Free energy of a lattice gas with plaquette interactions

Each site of the infinite square lattice is empty (0) or occupied (1). Every 2×2 block has Boltzmann weight 2 with no particle; 1 with one particle, just a pair along x, just a diagonal pair, three particles or four particles; and is otherwise forbidden. Bound κ = lim Z^(1/N), where Z sums these weights on a rectangle of N sites with free boundaries. The free energy per site is −kT ln κ.

Bounds are rounded outwards (lower ones down, upper ones up). Gaps and percentages come from the printed numbers.

Let λₙ and μₙ be the growth factors of Z per row on an open strip and on a cylinder, with rows of n sites along y. Building Z column by column instead uses a matrix S that is symmetric, because the weights are mirror symmetric. Rayleigh's principle for S, with half of a strip as trial vector, gives κ^(n−m) ≥ λₙ/λₘ for odd m < n, and tr Sⁿ gives κⁿ ≤ μₙ for even n (Calkin–Wilf).

Each growth factor is the top eigenvalue of a transfer matrix T. Rows equivalent under spatial symmetry form one class, as do those joined by a slash, which continue alike. Entry (i, j) sums the weights of all rows of class j that can follow one of class i. Rows that are forbidden, or that nothing can follow, are left out.

Strip of 1, on 0, 1: T = [1 1; 1 1], so λ₁ = 2.
Strip of 2, on 00, 01, 11: T = [2 2 0; 1 2 1; 0 2 1] has the characteristic factor x³ − 5x² + 4x + 2, so λ₂ ≈ 3.8136.
Cylinder of 2, joined both ways round, on 00, 01, 11: T = [4 2 0; 1 2 1; 0 2 1] has the characteristic factor x³ − 7x² + 10x + 2, so μ₂ ≈ 4.8558.
Strip of 3, on 000, 001, 010/101, 011, 111: T = [4 4 2 0 0; 2 3 2 1 0; 1 2 2 2 1; 0 1 2 2 1; 0 0 2 2 1] maps (23, 16, 13, 8, 6) to (182, 128, 103, 64, 48), so 182/23 ≤ λ₃ ≤ 48/6. Numerically, λ₃ ≈ 7.9536.
Cylinder of 3, on 000, 001, 011, 111: T = [8 6 0 0; 2 4 2 0; 0 2 3 1; 0 0 3 1] maps (28, 10, 3, 1) to (284, 102, 30, 10), so 30/3 ≤ μ₃ ≤ 102/10. Numerically, μ₃ ≈ 10.155.
Strip of 4, on 0000, 0001, 0010, 0011, 0101, 0110, 0111, 1001, 1011, 1111: T = [8 8 4 0 2 0 0 2 0 0; 4 6 3 2 2 0 0 2 1 0; 2 3 3 2 2 1 1 1 1 0; 0 2 2 2 2 1 1 1 1 0; 1 2 2 2 2 1 2 1 2 1; 0 0 2 2 2 1 2 0 2 1; 0 0 1 1 2 1 2 0 2 1; 2 4 2 2 2 0 0 2 2 0; 0 1 1 1 2 1 2 1 2 1; 0 0 0 0 2 1 2 0 2 1] maps (47, 33, 21, 13, 17, 9, 7, 23, 10, 5) to (804, 565, 365, 217, 286, 150, 116, 394, 172, 82), so 82/5 ≤ λ₄ ≤ 365/21. Numerically, λ₄ ≈ 17.094.
Cylinder of 4, on 0000, 0001, 0011, 0101, 0111, 1111: T = [16 16 0 2 0 0; 4 9 4 2 1 0; 0 4 4 2 2 0; 1 4 4 2 4 1; 0 1 2 2 4 1; 0 0 0 2 4 1] maps (38, 14, 4, 6, 2, 1) to (844, 308, 88, 131, 43, 21), so 21 ≤ μ₄ ≤ 844/38. Numerically, μ₄ ≈ 22.120.
Cylinder of 6, on 000000, 000001, 000011, 000101, 000111, 001001, 001011, 001111, 010101, 010111, 011011, 011111, 111111: T = [64 96 0 24 0 12 0 0 2 0 0 0 0; 16 44 16 17 4 8 8 0 2 1 0 0 0; 0 16 16 12 8 4 10 2 2 2 0 0 0; 4 17 12 11 8 5 12 4 2 3 1 1 0; 0 4 8 8 8 1 10 4 2 3 1 1 0; 4 16 8 10 2 6 12 0 2 2 2 0 0; 0 4 5 6 5 3 11 4 2 4 2 2 0; 0 0 2 4 4 0 8 4 2 4 2 2 0; 1 6 6 6 6 3 12 6 2 6 3 6 1; 0 1 2 3 3 1 8 4 2 6 3 6 1; 0 0 0 2 2 2 8 4 2 6 3 6 1; 0 0 0 1 1 0 4 2 2 6 3 6 1; 0 0 0 0 0 0 0 0 2 6 3 6 1], so μ₆ ≈ 103.88.

Each eigenvalue lies between a Rayleigh quotient and the largest ratio (Tv)ᵢ/vᵢ of a positive vector (Collatz–Wielandt), and what follows uses those enclosures unrounded, or the exact values. The table skips some odd n, takes the best m, and gives the least gap so far in ln κ over the estimated entropy, Δ ≈ 0.315 per site.
n | m | κ ≥ | κ ≤ | gap/Δ | time
2 | 1 | 1.9068 | 2.2036 | 46% | <0.01 s
3 | 1 | 1.9941 | – | 32% | <0.01 s
4 | 3 | 2.1492 | 2.1687 | 2.9% | <0.01 s
5 | 3 | 2.1569 | – | 1.7% | <0.01 s
6 | 5 | 2.16748 | 2.16814 | 0.097% | <0.01 s
8 | 7 | 2.168100 | 2.168122 | 0.0032% | <0.01 s
10 | 9 | 2.16812076 | 2.16812145 | 0.00010% | 0.01 s
12 | 11 | 2.168121406 | 2.168121429 | 3.4×10⁻⁶% | 0.04 s
13 | 11 | 2.168121415 | – | 2.0×10⁻⁶% | 0.03 s

Parity matters here: μ₃^(1/3) = 2.1655 is below κ. In ln κ, the row n = 4 lies 2.8% of Δ below the best lower bound and 0.085% above the best upper one, whereas the naive λ₄^(1/4) = 2.033 lies 20% below the lower. Strips and cylinders with rows along x give 2.16757 ≤ κ ≤ 2.16814 up to n = 10.

Altogether 2.168121415 ≤ κ ≤ 2.168121429, so 0.7738610852 ≤ ln κ ≤ 0.7738610917. Averaging each interaction independently, like Pauling, gives κ ≈ 2 × 15/16 = 1.8750, whose logarithm lies 46% of Δ below the lower bound.